Ground-state bootstrap of a chain of double wells

On the whole of ℝ³, with ħ = 1, H = ½(p_x² + p_y² + p_z²) + V and
  V = −(x² + y² + z²) + (x⁴ + y⁴ + z⁴) + 0.5[(x² − y²)² + (y² − z²)²].
Bound the ground energy E₀ on both sides.

Bounds, including derived ones, are rounded outwards (lower ones down, upper ones up). Widths, growth factors and percentages come from the printed numbers, and keep two significant digits.

Expanded, V = 1.5x⁴ − x²y² + 2y⁴ − y²z² + 1.5z⁴ − x² − y² − z². The ground state is invariant under z → −z, y → −y, x → −x and (x, z) → (z, x). The partial derivatives of V are
  V_x = 6x³ − 2xy² − 2x
  V_y = −2x²y + 8y³ − 2yz² − 2y
  V_z = −2y²z + 6z³ − 2z
Stationarity, ⟨[H, O]⟩ = 0, gives
  O = xp_x: ⟨p_x²⟩ = 6⟨x⁴⟩ − 2⟨x²y²⟩ − 2⟨x²⟩
  O = yp_y: ⟨p_y²⟩ = −2⟨x²y²⟩ + 8⟨y⁴⟩ − 2⟨y²z²⟩ − 2⟨y²⟩
So E₀ = ⟨ε⟩, with ε = 4.5x⁴ − 3x²y² + 6y⁴ − 3y²z² + 4.5z⁴ − 2x² − 2y² − 2z².

Every state has ⟨O†O⟩ ≥ 0, and the ground state also has ⟨O†[H, O]⟩ ≥ 0, as O cannot lower its energy. For O = ∂_x + W, with a polynomial W, these are ⟨P⟩ ≥ 0 and ⟨N⟩ ≥ 0, where
  P = xV_x + W² − W_x, N = ½V_xx − 2WV_x + 0.5|∇W|², and likewise in the other variables.

From below:
  O = ∂_x + 0.8x: P₁ = 6x⁴ − 2x²y² − 1.36x² − 0.8
  O = ∂_y + 0.8y: P₂ = −2x²y² + 8y⁴ − 2y²z² − 1.36y² − 0.8
  O = ∂_z + 0.8z: P₃ = −2y²z² + 6z⁴ − 1.36z² − 0.8
  ε − 0.5P₁ − 0.5P₂ − 0.5P₃ = 1.5x⁴ − x²y² + 2y⁴ − y²z² + 1.5z⁴ − 1.32x² − 1.32y² − 1.32z² + 1.2
This equals −0.17 + vᵀGv, where the positive pivots of G's Gaussian elimination show that it is a sum of squares:
  v = (z², y², x², 1), G = [1.5, −0.5, 0, −0.66; −0.5, 2, −0.5, −0.66; 0, −0.5, 1.5, −0.66; −0.66, −0.66, −0.66, 1.37], pivots ≈ 1.5, 1.8, 1.4, 0.063
Hence E₀ ≥ −0.17.

From above:
  O = ∂_x + 3.7x: N₄ = −44.4x⁴ + 14.8x²y² + 23.8x² − y² + 5.845
  O = ∂_y + 4.3y: N₅ = 17.2x²y² − 68.8y⁴ + 17.2y²z² − x² + 29.2y² − z² + 8.245
  O = ∂_z + 3.7z: N₆ = 14.8y²z² − 44.4z⁴ − y² + 23.8z² + 5.845
  −ε − 0.11N₄ − 0.096N₅ − 0.11N₆ = 0.384x⁴ − 0.2792x²y² + 0.6048y⁴ − 0.2792y²z² + 0.384z⁴ − 0.522x² − 0.5832y² − 0.522z² − 2.07742
This equals −2.95 + vᵀGv:
  v = (z², y², x², 1), G = [0.384, −0.1396, 0, −0.261; −0.1396, 0.6048, −0.1396, −0.2916; 0, −0.1396, 0.384, −0.261; −0.261, −0.2916, −0.261, 0.87258], pivots ≈ 0.38, 0.55, 0.35, 0.057
Hence E₀ ≤ 2.95.

Give weight 1 to x, y and z and weight 2 to each momentum. Both conditions, for all O up to a total weight, and stationarity, for products of two such O, form a semidefinite program in the moments. Its least and greatest ⟨H⟩ bound E₀, and its duals are checked exactly. The width between the bounds is relative to the zero-point energy, E₀ − min V ≈ 2.13.

constraints | free moments | lower | upper | width | seconds
⟨V⟩ with position moments only | 6 | −0.7501 | none | — | 0.03
weight 2, without ⟨O†[H, O]⟩ ≥ 0 | 6 | −0.11 | none | — | 0.04
weight 2 (13 operators) | 6 | −0.11 | 2.89 | 1.4 | 0.07
weight 3 (32 operators) | 14 | 1.344 | 1.72 | 0.18 | 0.1
weight 4 (71 operators) | 27 | 1.37524 | 1.391 | 0.0074 | 0.5
weight 5 (140 operators) | 49 | 1.3756990 | 1.375803 | 4.9×10⁻⁵ | 1
weight 6 (259 operators) | 81 | 1.37570785 | 1.37570879 | 4.4×10⁻⁷ | 5
weight 7 (448 operators) | 131 | 1.37570796 | 1.37570798 | 9.4×10⁻⁹ | 29

Trial states give E₀ ≤ 1.3822 (Hartree product) and E₀ ≤ 1.37570822 (24 oscillator states a variable). The bootstrap's upper bound passes the first at weight 5.

With constraints left out at weight 5, each bound's distance from the opposite end of the best interval, [1.37570796, 1.37570798], grows by the factor in brackets:

restriction | lower | upper
momenta appear in no product | 1.331 (×5000) | 2.32 (×9900)
no O above weight 2 mixes variables | 1.3696 (×680) | 1.415 (×410)
⟨O†[H, O]⟩ ≥ 0 only to weight 4, stationarity kept | 1.37524 (×52) | 1.391 (×160)
⟨O†O⟩ only to weight 4 | 1.375674 (×3.8) | 1.3796 (×41)
no O of weight 5 acts on x or z | 1.37532 (×43) | 1.3856 (×100)

The same constraints bound other means. The further columns are uncertified.

mean of | certified at weight 5 | a loose optimum at weight 2, without ⟨O†[H, O]⟩ ≥ 0 | Hartree product state
x² | [0.33617, 0.33622] | 0.65 | 0.33
y² | [0.31215, 0.31222] | 0.65 | 0.31
x²y² | [0.11171, 0.11180] | 0.42 | 0.10
x²z² | [0.11347, 0.11359] | 0.42 | 0.11
x⁴ | [0.28377, 0.28382] | 0.42 | 0.28
p_x² | [0.80684, 0.80691] | 0.39 | 0.81

O = x − 0.12x³ + 0.04xy² has zero mean, ⟨O[H, O]⟩ ≤ 0.4088 and ⟨O²⟩ ≥ 0.2812, so E₁ − E₀ ≤ 1.454 (diagonalization gives 1.450). The variance of y is at least 0.312, so the dipole sum rule makes its polarizability at least 4 × 0.312² ≥ 0.389. A Gaussian with variances 0.3, 0.27 and 0.3 gives E₀ ≤ 1.512, above the best upper bound by 6.4% of the zero-point energy.